The order of the levels of a Coulomb potential with core polarization

In the continuum in three dimensions, H = −½∇² + V(r) in atomic units, with V(r) = −1/r − 10/(r² + 4)². A level's label starts with its number of radial nodes plus ℓ + 1. In what order do the lowest levels come, and how short a proof does each step have?

Bounds are rounded outwards (lower ones down, upper ones up), and each staircase's heights away from the curve that it bounds, sometimes with an extra margin. Gaps between levels come from the printed numbers.

At a fixed energy ε, w = √r times the radial function obeys w″ = Qw in the variable ln r, with Q = (ℓ + ½)² + 2r²(V − ε). By Sturm's theorem its zeros count the sector's levels below ε, and raising Q can only remove zeros. So a staircase above Q can prove that one level is below ε, and a staircase below Q that the next is above. The table lists consecutive levels from a validated integration, with the running number of states, not counting spin. It then gives the gap to the next level, between the middles of their intervals and relative to the lower one's binding energy, a separating ε, and the fewest steps found for the two staircases, with at most 60 each and round radii.

level | E between | states | gap | ε | steps
1s | −0.8373 and −0.8372 | 1 | 78% | −0.28 | 4 + 3
2p | −0.1845 and −0.1844 | 4 | 10% | – | none found
2s | −0.1660 and −0.1659 | 5 | 59% | −0.1 | 8 + 4
3p | −0.06778 and −0.06777 | 8 | 3.3% | – | none found
3s | −0.06557 and −0.06556 | 9 | 9.1% | −0.061 | 47 + 34
3d | −0.05958 and −0.05957 | 14 | 40% | −0.048 | 6 + 7
4p | −0.035912 and −0.035911 | 17 | 2.0% | – | none found
4s | −0.035193 and −0.035192 | 18 | 6.4% | – | none found
4d | −0.03295 and −0.03294 | 23 | – | – | –

Three of these pairs of staircases are written out below. On a step of height ±k², let a be k times its length in ln r. Then y = w′/w becomes k(y + k tanh a)/(k + y tanh a) for +k², and k(y − k tan a)/(k + y tan a) for −k². A finite first step starts w at y = k, and the last step adds a zero if it's entered with y < −k. A wall is an infinitely high step, which starts w at zero or ends the count. Each row gives the radius where a step ends, its height (proved in interval arithmetic), a, the new y and the zeros so far. The proof itself uses unrounded a and y.

For 1s < −0.28, Q = 0.25 − 2r + 0.56r² − 20r²/(4 + r²)², and a staircase above Q must give at least one zero:
r | height | a | y | zeros
0.72 | 0.26 | – | 0.5099 | 0
3.2 | −1.4 | 1.765 | −5.478 | 0
6 | 7.97 | 1.775 | 3.381 | 1
∞ | wall | – | – | 1

For 2p > −0.28, Q = 2.25 − 2r + 0.56r² − 20r²/(4 + r²)², and a staircase below Q must give no zeros:
r | height | a | y | zeros
0.78 | 0.457 | – | 0.6760 | 0
4.2 | −0.777 | 1.484 | −0.9634 | 0
∞ | 2.975 | – | k ≈ 1.725 | 0

For 2s < −0.1, Q = 0.25 − 2r + 0.2r² − 20r²/(4 + r²)², and a staircase above Q must give at least two zeros:
r | height | a | y | zeros
0.265 | 0.26 | – | 0.5099 | 0
0.56 | −0.35 | 0.4426 | 0.1629 | 0
0.91 | −1.14 | 0.5184 | −0.4104 | 0
2.75 | −2.11 | 1.606 | 4.519 | 1
6.2 | −4.86 | 1.792 | −1.765 | 1
8.5 | −2.54 | 0.5029 | −6.761 | 1
14 | 11.36 | 1.682 | 4.148 | 2
∞ | wall | – | – | 2

For 3p > −0.1, Q = 2.25 − 2r + 0.2r² − 20r²/(4 + r²)², and a staircase below Q must give at most one zero:
r | height | a | y | zeros
0.75 | 0.32 | – | 0.5657 | 0
1.45 | −1.36 | 0.7688 | −0.3828 | 0
10.5 | −3.39 | 3.645 | −1.578 | 1
∞ | 3.13 | – | k ≈ 1.769 | 1

For 3d < −0.048, Q = 6.25 − 2r + 0.096r² − 20r²/(4 + r²)², and a staircase above Q must give at least one zero:
r | height | a | y | zeros
2.65 | 6.26 | – | 2.502 | 0
4.5 | 0.47 | 0.3630 | 1.207 | 0
6.4 | −1.49 | 0.4299 | 0.4456 | 0
14 | −3.02 | 1.360 | −3.494 | 0
21.5 | 7.59 | 1.182 | 24.16 | 1
∞ | wall | – | – | 1

For 4p > −0.048, Q = 2.25 − 2r + 0.096r² − 20r²/(4 + r²)², and a staircase below Q must give at most two zeros:
r | height | a | y | zeros
0.69 | 0.44 | – | 0.6633 | 0
1.25 | −1.12 | 0.6288 | −0.07311 | 0
2.15 | −2.85 | 0.9155 | −2.405 | 0
5.7 | −6.52 | 2.490 | −0.2653 | 1
17.5 | −8.35 | 3.241 | −0.5599 | 2
22.5 | −3.42 | 0.4648 | −1.753 | 2
∞ | 5.81 | – | k ≈ 2.410 | 2